Testing second-order perturbation theory for a Coulomb-plus-cubic potential in three dimensions

(a) A particle in three dimensions has H = −∇² + V with V = r³/6 − 8/r (ħ²/2m = 1). E₀ is its lowest energy with angular momentum ℓ = 1. Let C be the energy through second order in P = r³/6. First order is too high and the second-order term is negative, which suggests E₀ ≥ C. Prove or refute this.
(b) As in (a), with V = r³/2 − 8/r and P = r³/2.

Bounds are rounded outwards (lower ones down, upper ones up), and in the proof C is rounded towards E₀. Gaps and percentages come from the rounded numbers as printed.

(a) Writing ψ = rYf(r), with Y a spherical harmonic, makes f a radial function in 5 dimensions, with ∇²f = f″ + 4f′/r and weight r⁴.

Without P the state is φ = e^(−2r), at energy −4. Averaging over the normalized φ², ⟨rⁿ⁺¹⟩/⟨rⁿ⟩ = (n + 5)/4, so ⟨r²⟩ = 15/8, ⟨r³⟩ = 105/32, ⟨r⁴⟩ = 105/16, ⟨r⁵⟩ = 945/64, ⟨r⁶⟩ = 4725/128 and ⟨r⁷⟩ = 51975/512. Then the first order is ⟨r³/6⟩ = 35/64. The correction gφ solves −∇²g + 4g′ = 35/64 − r³/6, and matching powers gives g = −r⁴/96 − 7r³/288 − 7r²/128. The second order is
  ⟨g(P − 35/64)⟩ = ⟨−r⁷/576 − 7r⁶/1728 − 7r⁵/768 + 35r⁴/6144 + 245r³/18432 + 245r²/8192⟩ = −5775/32768 − 1225/8192 − 2205/16384 + 1225/32768 + 8575/196608 + 3675/65536 = −7945/24576
so C = −4 + 35/64 − 7945/24576 < −3.776.

For real W(r), integrating ‖f′ + Wf‖² by parts gives H = A†A + U, with A = d/dr + W and U = V + div W − W², where div W = W′ + 4W/r (it is enough to treat f that vanish near r = 0). As A†A ≥ 0, E₀ ≥ inf U, and a number lies under U if the difference can be written with no negative term. With W = br + a, U = r³/6 − b²r² − 2abr + 5b − a² + (4a − 8)/r, and inf U is largest near a = 2.00 and b = 0.152. For W = r/5 + 2,
  div W = 1 + 8/r and W² = r²/25 + 4r/5 + 4
  U = r³/6 − r²/25 − 4r/5 − 3
  U + 15/4 = r³/6 − r²/25 − 4r/5 + 3/4 = (r − 4/3)²(r/6 + 209/531) + (16/1475)(r − 155/72)² ≥ 0
so E₀ ≥ −15/4 = −3.75. That exceeds C, so the claim is true here.

Upper bound. The mean energy of any trial state is at least E₀. The state f = e^(−ar) has ⟨rⁿ⁺¹⟩/⟨rⁿ⟩ = (n + 5)/(2a), and kinetic energy a². So ⟨H⟩ = a² + 35/(8a³) − 4a, which has a minimum near a = 2.25, and a = 7/3 gives E₀ ≤ 49/9 + 135/392 − 28/3 = −12505/3528 < −3.544.

A more flexible state does better. Take f = (1 − r/4)φ with φ = e^(−15r/8), so that f′/φ = 15r/32 − 17/8. Averaging over the normalized φ², ⟨rⁿ⁺¹⟩/⟨rⁿ⟩ = 4(n + 5)/15, so ⟨1/r⟩ = 15/16, ⟨r⟩ = 4/3, ⟨r²⟩ = 32/15, ⟨r³⟩ = 896/225, ⟨r⁴⟩ = 28672/3375 and ⟨r⁵⟩ = 114688/5625. Then
  norm = ⟨r²/16 − r/2 + 1⟩ = 2/15 − 2/3 + 1 = 7/15
  kinetic = ⟨225r²/1024 − 255r/128 + 289/64⟩ = 15/32 − 85/32 + 289/64 = 149/64
  potential = ⟨r⁵/96 − r⁴/12 + r³/6 − r/2 + 4 − 8/r⟩ = 3584/16875 − 7168/10125 + 448/675 − 2/3 + 4 − 15/2 = −404851/101250
and E₀ ≤ (149/64 − 404851/101250)/(7/15) < −3.579.

So −3.750 ≤ E₀ ≤ −3.579, a gap of 3.5% of the kinetic energy (4.95). Numerically (uncertified) E₀ ≈ −3.5891. On the same scale the lower bound misses it by 3.3%, and the upper bounds −3.544 and −3.579 by 0.91% and 0.20%. C ≈ −3.7764 lies below the numerical E₀ by 3.8% of that scale.

(b) Without P the state is φ = e^(−2r), at energy −4. Averaging over the normalized φ², ⟨rⁿ⁺¹⟩/⟨rⁿ⟩ = (n + 5)/4, so ⟨r²⟩ = 15/8, ⟨r³⟩ = 105/32, ⟨r⁴⟩ = 105/16, ⟨r⁵⟩ = 945/64, ⟨r⁶⟩ = 4725/128 and ⟨r⁷⟩ = 51975/512. Then the first order is ⟨r³/2⟩ = 105/64. The correction gφ solves −∇²g + 4g′ = 105/64 − r³/2, and matching powers gives g = −r⁴/32 − 7r³/96 − 21r²/128. The second order is
  ⟨g(P − 105/64)⟩ = ⟨−r⁷/64 − 7r⁶/192 − 21r⁵/256 + 105r⁴/2048 + 245r³/2048 + 2205r²/8192⟩ = −51975/32768 − 11025/8192 − 19845/16384 + 11025/32768 + 25725/65536 + 33075/65536 = −23835/8192
so C = −4 + 105/64 − 23835/8192 = −43163/8192 < −5.26.

With W = a, U = r³/2 − a² + (4a − 8)/r, and inf U is largest near a = 2.24. For W = 5/2,
  div W = 10/r and W² = 25/4
  U = r³/2 − 25/4 + 2/r
  r(U + 19/5) = r⁴/2 − 49r/20 + 2 = (r − 1)²(r²/2 + r + 39/80) + (81/80)(r − 11/9)² ≥ 0
so E₀ ≥ −19/5 = −3.8. That exceeds C, so the claim is true here.

Upper bound. The state f = e^(−ar) has ⟨rⁿ⁺¹⟩/⟨rⁿ⟩ = (n + 5)/(2a), and kinetic energy a². So ⟨H⟩ = a² + 105/(8a³) − 4a, which has a minimum near a = 2.50, and a = 5/2 gives E₀ ≤ 25/4 + 21/25 − 10 = −291/100 = −2.91.

So −3.80 ≤ E₀ ≤ −2.91, a gap of 15% of the kinetic energy (5.93). Numerically (uncertified) E₀ ≈ −3.027. On the same scale the lower bound misses it by 13%, and the upper by 2.0%. C ≈ −5.269 lies below the numerical E₀ by 38% of that scale.